Random isotopes in a harmonic honeycomb bilayer: the zero-point energy

Atoms of mass 1 on the infinite honeycomb bilayer (one layer directly above the other) have one displacement x each. A site has 3 in-plane bonds and 1 interlayer bond. A bond costs ½K(x_i − x_j)², with K = 1 (in-plane) and 1 (interlayer). Independently, with probability 1/5, each atom has its mass multiplied by 1/4.
Bound the quantum ground-state energy per atom, e, with ħ = 1.

Bounds and ranges, including those in percent, are rounded outwards (lower ends down, upper ends up). Gaps and other percentages come from the printed bounds.

Let ξ = 1 or 4 be the factor on an atom's inverse mass, so that ξ_k = ⟨ξᵏ⟩ = 1.6, 4, 13.6, 52, 205.6. With D the force-constant matrix in mass-weighted coordinates, e = ½ tr √D per atom. This is 0.95892 to 0.95896 if every ξ = 1, and 1.91785 to 1.91791 if every ξ = 4. It is jointly concave in the ξ's and, as a trace norm, jointly convex in their square roots. By Jensen's inequality, the uniform crystal with ξ = 1.6 gives e ≤ 1.2130, and that with ξ = 1.44 = ⟨√ξ⟩² gives e ≥ 1.1507. The latter is also the energy of two pure domains, up to rounding.

At most μ₀ = 1 mode per atom can have ω > 0. The moments μ_k = tr Dᵏ per atom are sums over closed walks on the atoms. Staying has the weight 4/m, and stepping along a bond −K/m. Using one atom j times brings a factor ξ_j:
μ₁ = 4ξ₁ = 6.4
μ₂ = 16ξ₂ + 4ξ₁² = 74.24
μ₃ = 64ξ₃ + 48ξ₁ξ₂ = 1177.6
μ₄ = 256ξ₄ + 256ξ₁ξ₃ + 132ξ₂² + 24ξ₁²ξ₂ + 6ξ₁⁴ = 21279.6416
μ₅ = 1024ξ₅ + 1280ξ₁ξ₄ + 1360ξ₂ξ₃ + 240ξ₁²ξ₃ + 240ξ₁ξ₂² + 120ξ₁³ξ₂ = 407480.32

Now 2e sums ω over the modes, and μ_k sums ω²ᵏ. By Hölder's inequality, e ≤ ½√(μ₀μ₁) ≤ 1.2650 and e ≥ ½√(μ₁³/μ₂) ≥ 0.9395. Polynomials that are nonnegative for ω ≥ 0 and have no odd power beyond ω, summed over the modes, do better:
(ω − 2)²(ω − 4)²(ω² + 12ω + 44) = ω⁶ − 48ω⁴ + 1200ω² − 3456ω + 2816 ≥ 0, so 6912e ≤ 2816μ₀ + 1200μ₁ − 48μ₂ + μ₃, or e ≤ 1.1734.
ω(ω − 3)²(ω − 4)²(61ω³ + 854ω² + 4309ω + 8232) = 61ω⁸ − 3194ω⁶ + 64621ω⁴ − 762480ω² + 1185408ω ≥ 0, so 2370816e ≥ 762480μ₁ − 64621μ₂ + 3194μ₃ − 61μ₄, or e ≥ 1.0737.

Such polynomials with n double roots need the moments up to μ_2n, and the best roots are Gauss nodes. The moments are exact, from an expansion in the fluctuations of ξ with the listed number of terms.
n | μ_2n/μ_(2n−1) | terms | e ≥ | e ≤ | gap/upper bound | seconds from n − 1 to n
2 | 18.1 | 220 | 1.103 | 1.172 | 5.9% | 0.002
3 | 19.8 | 1268 | 1.130 | 1.162 | 2.8% | 0.003
4 | 20.7 | 6751 | 1.1417 | 1.1569 | 1.3% | 0.008
5 | 21.5 | 34605 | 1.1466 | 1.1555 | 0.77% | 0.04
6 | 22.1 | 173863 | 1.1488 | 1.1547 | 0.51% | 0.3
7 | 22.5 | 859559 | 1.1503 | 1.1541 | 0.33% | 2
The moments haven't caught up with the lower bound from uniform crystals, and 1.1507 ≤ e ≤ 1.1541.

The random mixture lies at most 0.30% above two pure domains. At other probabilities, with n = 6 or the domains for the lower bound:
probability | μ₁ | μ₂ | e ≥ | e ≤ | excess over domains
0.1 | 5.2 | 46.76 | 1.05481 (domains) | 1.05747 | at most 0.26%
0.25 | 7 | 88.25 | 1.1986 (domains) | 1.2031 | at most 0.38%
0.5 | 10 | 161 | 1.4383 | 1.4438 | at most 0.38%
0.75 | 13 | 238.25 | 1.6781 (domains) | 1.6824 | at most 0.26%
0.9 | 14.8 | 286.76 | 1.82195 (domains) | 1.82444 | at most 0.14%